Testing a local energy checked on a grid for a quadratic-plus-quartic potential in three dimensions

(a) A particle in three dimensions has H = −∇² + V with V = r⁴ + r² (ħ²/2m = 1). E₀ is its lowest energy. The ground state has no node, so work among radial states. Here ∇²ψ = ψ″ + 2ψ′/r, with weight r². Let C be the least value of Hξ/ξ at r = 1, 2 and 3, where ξ > 0 has −ξ′/ξ = r². Prove or refute the claim E₀ ≥ C.
(b) As in (a), with V = r⁴ + 4r².
(c) As in (a), with V = r⁴ + 9r² and −ξ′/ξ = r² + r.

Bounds are rounded outwards (lower ones down, upper ones up). Gaps and percentages come from the rounded numbers as printed.

(a) The local energy is r⁴ + r² + 4r − r⁴ = r² + 4r, with the values
  r = 1: 1 + 4 = 5
  r = 2: 4 + 8 = 12
  r = 3: 9 + 12 = 21
so C = 5. But as r → 0 it tends to 0, which is lower, so Barta's inequality with ξ does not give C.

The state ψ = e^(−ar²/2) has ⟨rⁿ⁺²⟩/⟨rⁿ⟩ = (n + 3)/(2a), and kinetic energy 3a/2. So ⟨H⟩ = 3a/2 + 15/(4a²) + 3/(2a), which has a minimum near a = 1.90, and a = 2 gives E₀ ≤ 3 + 15/16 + 3/4 = 75/16 < 4.688. That is less than C, so the claim is false.

A valid lower bound. For real W(r), integrating ‖ψ′ + Wψ‖² by parts gives H = A†A + U, with A = d/dr + W and U = V + div W − W², where div W = W′ + 2W/r (it is enough to treat ψ that vanish near r = 0). As A†A ≥ 0, E₀ ≥ inf U, and a number lies under U if the difference can be written with no negative term. With W = kr² + br + a, U = (1 − k²)r⁴ − 2bkr³ + (−2ak − b² + 1)r² + (4k − 2ab)r + 3b − a² + 2a/r, and inf U is largest near a = 0.129, b = 1.09 and k = 0.590. For W = 3r²/5 + 27r/25 + 13/100,
  div W = 12r/5 + 81/25 + 13/(50r) and W² = 9r⁴/25 + 162r³/125 + 1653r²/1250 + 351r/1250 + 169/10000
  U = 16r⁴/25 − 162r³/125 − 403r²/1250 + 2649r/1250 + 32231/10000 + 13/(50r)
  r(U − 459/100) = 16r⁵/25 − 162r⁴/125 − 403r³/1250 + 2649r²/1250 − 13669r/10000 + 13/50 = (r − 9/20)²[(r − 5/4)²(16r/25 + 151/200) + (1/8)(r − 17/20)² + 1/200] + 67r/20000 + 29/16000 ≥ 0
so E₀ ≥ 459/100 = 4.59.

So 4.590 ≤ E₀ ≤ 4.688, a gap of 2.1% of the zero-point energy. Numerically (uncertified) E₀ ≈ 4.6488. On the same scale the lower bound misses it by 1.3%, and the upper by 0.84%. C = 5 lies above the numerical E₀ by 7.6% of that scale.

(b) The local energy is r⁴ + 4r² + 4r − r⁴ = 4r² + 4r, with the values
  r = 1: 4 + 4 = 8
  r = 2: 16 + 8 = 24
  r = 3: 36 + 12 = 48
so C = 8. But as r → 0 it tends to 0, which is lower, so Barta's inequality with ξ does not give C.

The state ψ = e^(−ar²/2) has ⟨rⁿ⁺²⟩/⟨rⁿ⟩ = (n + 3)/(2a), and kinetic energy 3a/2. So ⟨H⟩ = 3a/2 + 15/(4a²) + 6/a, which has a minimum near a = 2.46, and a = 5/2 gives E₀ ≤ 15/4 + 3/5 + 12/5 = 27/4 = 6.75. That is less than C, so the claim is false.

A valid lower bound. With W = kr² + br + a, U = (1 − k²)r⁴ − 2bkr³ + (−2ak − b² + 4)r² + (4k − 2ab)r + 3b − a² + 2a/r, and inf U is largest near a = 0.0699, b = 1.96 and k = 0.406. For W = 2r²/5 + 49r/25 + 9/125,
  div W = 8r/5 + 147/25 + 18/(125r) and W² = 4r⁴/25 + 196r³/125 + 2437r²/625 + 882r/3125 + 81/15625
  U = 21r⁴/25 − 196r³/125 + 63r²/625 + 4118r/3125 + 91794/15625 + 18/(125r)
  r(U − 1339/200) = 21r⁵/25 − 196r⁴/125 + 63r³/625 + 4118r²/3125 − 102523r/125000 + 18/125 = (r − 2/5)²[(21/25)r(r − 1)² + (98/125)(r − 71/70)² + 20777/600000] + (11767/600000)(r − 142/205)² ≥ 0
so E₀ ≥ 1339/200 = 6.695.

So 6.695 ≤ E₀ ≤ 6.750, a gap of 0.82% of the zero-point energy. Numerically (uncertified) E₀ ≈ 6.7396. On the same scale the lower bound misses it by 0.66%, and the upper by 0.15%. C = 8 lies above the numerical E₀ by 19% of that scale.

(c) The local energy is r⁴ + 9r² + (4r + 3) − (r⁴ + 2r³ + r²) = −2r³ + 8r² + 4r + 3, with the values
  r = 1: −2 + 8 + 4 + 3 = 13
  r = 2: −16 + 32 + 8 + 3 = 27
  r = 3: −54 + 72 + 12 + 3 = 33
so C = 13. But as r → 0 it tends to 3, which is lower, so Barta's inequality with ξ does not give C.

The state ψ = e^(−ar²/2) has ⟨rⁿ⁺²⟩/⟨rⁿ⟩ = (n + 3)/(2a), and kinetic energy 3a/2. So ⟨H⟩ = 3a/2 + 15/(4a²) + 27/(2a), which has a minimum near a = 3.25, and a = 3 gives E₀ ≤ 9/2 + 5/12 + 9/2 = 113/12 < 9.417. That is less than C, so the claim is false.

A valid lower bound. With W = br² + ar, U = (1 − b²)r⁴ − 2abr³ + (9 − a²)r² + 4br + 3a, and inf U is largest near a = 3.10 and b = 0.124. For W = r²/8 + 31r/10,
  div W = r/2 + 93/10 and W² = r⁴/64 + 31r³/40 + 961r²/100
  U = 63r⁴/64 − 31r³/40 − 61r²/100 + r/2 + 93/10
  U − 93/10 = 63r⁴/64 − 31r³/40 − 61r²/100 + r/2 = r(r − 4/5)²(63r/64 + 25/32) + 3r³/160 + r²/100 ≥ 0
so E₀ ≥ 93/10 = 9.3.

So 9.300 ≤ E₀ ≤ 9.417, a gap of 1.2% of the zero-point energy. Numerically (uncertified) E₀ ≈ 9.3814. On the same scale the lower bound misses it by 0.87%, and the upper by 0.38%. C = 13 lies above the numerical E₀ by 39% of that scale.